Which solvable potential comes closest to the Cornell potential for bottomonium?

In the continuum in three dimensions, H = −0.2∇² + V(r), in GeV and GeV⁻¹, for two quarks of mass 5, with V(r) = −0.4/r + 0.2r. With n radial nodes, bound the levels (n = 0, ℓ = 0), (n = 0, ℓ = 1), (n = 1, ℓ = 1) and (n = 2, ℓ = 0) by pointwise comparison with solvable potentials. Errors, in brackets, are relative to the kinetic energy.

Bounds are rounded outwards (lower ones down, upper ones up). Errors and the gap come from the printed numbers.

Let U be V plus the centrifugal term. If U − W ≥ c everywhere, min–max puts each level above c plus W's level, and U − W ≤ c puts it below. Each c is proved in interval arithmetic, for rounded parameters. Only some of the forms tried are listed. On each side the last is the best, leaving aside any that barely improves on a simpler one. Errors are measured from the middle of the node count's interval.

For n = 0, ℓ = 0, U = −0.4/r + 0.2r, and a validated node count gives 0.0389 < E < 0.0390, with a kinetic energy near 0.376.
- The Coulomb form, W = 0.2[s(s − 1)/r² − b/r], has the level 0.2[−b²/(2n + 2s)²]. With s = 1 and b = 2.6: W = −0.52/r and U − W ≥ 0.3098, tightest at r ≈ 0.77. Adding 0.2[−(2.6/2)²] ≈ −0.3380 gives E ≥ −0.029 (18%).
- From below, the search found no gain from moving s away from 1 in the Coulomb form.
- The oscillator form, W = 0.2[s(s − 1)/r² + b²r²], has the level 0.2[b(4n + 2s + 1)]. With s = 1 and b = 0.945: W = 0.178605r² and U − W ≤ −0.349, tightest at r ≈ 1.3. Adding 0.2[0.945·3] ≈ 0.5670 gives E ≤ 0.218 (48%).
- The trigonometric Rosen–Morse form, W = 0.2[s(s − 1)α²/sin²(αr) − bα cot(αr)], has the level 0.2[−b²/(2n + 2s)² + α²(n + s)²] inside a wall at π/α. With α = 0.92, s = 1.03 and b = 2.23: W = 0.005230752/sin²(0.92r) − 0.41032 cot(0.92r) and U − W ≤ 0.1079, tightest at r ≈ 1.4. Adding 0.2[0.9476² − (2.23/2.06)²] ≈ −0.0548 gives E ≤ 0.054 (4.0%).
- From above, the search found no gain from moving s away from 1 in the oscillator form.
The gap is 22%. This is how far the two best curves lie from U:
r | 0.22 | 0.5 | 0.96 | 1.6 | 2.4
probability inside r | 2% | 15% | 50% | 85% | 98%
Coulomb, below | 0.280 | 0.030 | 0.007 | 0.085 | 0.220
trigonometric Rosen–Morse, above | 0.012 | 0.006 | 0.004 | 0.003 | 0.106

For n = 0, ℓ = 1, U = −0.4/r + 0.2r + 0.4/r², and a validated node count gives 0.44763 < E < 0.44764, with a kinetic energy near 0.314.
- Coulomb, with s = 2 and b = 4.78: W = 0.4/r² − 0.956/r and U − W ≥ 0.6669, tightest at r ≈ 1.7. Adding 0.2[−(4.78/4)²] ≈ −0.2856 gives E ≥ 0.381 (21%).
- The Pöschl–Teller form, W = 0.2[α²s(s − 1)/sinh²(αr) − α²b(b + 1) sech²(αr)], has the level 0.2[−α²(b − s − 2n)²] if b > s + 2n. With α = 0.37, s = 1.64 and b = 5.37: W = 0.028738048/sinh²(0.37r) − 0.936584922 sech²(0.37r) and U − W ≥ 0.8183, tightest at r ≈ 0.98 and 2.5. Adding 0.2[−(0.37·3.73)²] ≈ −0.3809 gives E ≥ 0.437 (3.4%).
- Oscillator, with s = 2 and b = 0.609: W = 0.4/r² + 0.0741762r² and U − W ≤ −0.0966, tightest at r ≈ 2.0. Adding 0.2[0.609·5] ≈ 0.6090 gives E ≤ 0.513 (21%).
- Trigonometric Rosen–Morse, with α = 0.53, s = 2.28 and b = 4.35: W = 0.163955712/sin²(0.53r) − 0.4611 cot(0.53r) and U − W ≤ 0.34549, tightest at r ≈ 1.0 and 2.5. Adding 0.2[1.2084² − (4.35/4.56)²] ≈ 0.11004 gives E ≤ 0.4556 (2.5%).

For n = 1, ℓ = 1, U = −0.4/r + 0.2r + 0.4/r², and a validated node count gives 0.8030 < E < 0.8031, with a kinetic energy near 0.390.
- Coulomb, with s = 2 and b = 7.65: W = 0.4/r² − 1.53/r and U − W ≥ 0.9507, tightest at r ≈ 2.4. Adding 0.2[−(7.65/6)²] ≈ −0.3251 gives E ≥ 0.625 (46%).
- Pöschl–Teller, with α = 0.27, s = 1.62 and b = 8.85: W = 0.014644152/sinh²(0.27r) − 1.27097505 sech²(0.27r) and U − W ≥ 1.1849, tightest at r ≈ 0.91 and 3.7. Adding 0.2[−(0.27·5.23)²] ≈ −0.3988 gives E ≥ 0.786 (4.4%).
- Oscillator, with s = 2 and b = 0.428: W = 0.4/r² + 0.0366368r² and U − W ≤ 0.14, tightest at r ≈ 3.2. Adding 0.2[0.428·9] ≈ 0.7704 gives E ≤ 0.911 (28%).
- Trigonometric Rosen–Morse, with α = 0.42, s = 2.48 and b = 5.95: W = 0.129491712/sin²(0.42r) − 0.4998 cot(0.42r) and U − W ≤ 0.5404, tightest at r ≈ 1.0 and 3.8. Adding 0.2[1.4616² − (5.95/6.96)²] ≈ 0.2811 gives E ≤ 0.822 (4.9%).

For n = 2, ℓ = 0, U = −0.4/r + 0.2r, and a validated node count gives 0.9035 < E < 0.9036, with a kinetic energy near 0.442.
- Coulomb, with s = 1 and b = 7.63: W = −1.526/r and U − W ≥ 0.9491, tightest at r ≈ 2.4. Adding 0.2[−(7.63/6)²] ≈ −0.3234 gives E ≥ 0.625 (63%).
- Pöschl–Teller, with α = 0.41, s = 0.62 and b = 6.76: W = −0.007920872/sinh²(0.41r) − 1.763624512 sech²(0.41r) and U − W ≥ 0.9425, tightest at r ≈ 0.23 and 3.7. Adding 0.2[−(0.41·2.14)²] ≈ −0.1540 gives E ≥ 0.788 (26%).
- Oscillator, with s = 1 and b = 0.39: W = 0.03042r² and U − W ≤ 0.2156, tightest at r ≈ 3.8. Adding 0.2[0.39·11] ≈ 0.8580 gives E ≤ 1.074 (39%).
- Trigonometric Rosen–Morse, with α = 0.47, s = 1.33 and b = 4.1: W = 0.019390602/sin²(0.47r) − 0.3854 cot(0.47r) and U − W ≤ 0.5575, tightest at r ≈ 0.45 and 4.2. Adding 0.2[1.5651² − (4.1/6.66)²] ≈ 0.4141 gives E ≤ 0.972 (15%).

By these comparisons, the step from (n = 1, ℓ = 1) up to (n = 2, ℓ = 0) is between −0.04 and 0.19, which leaves their order open.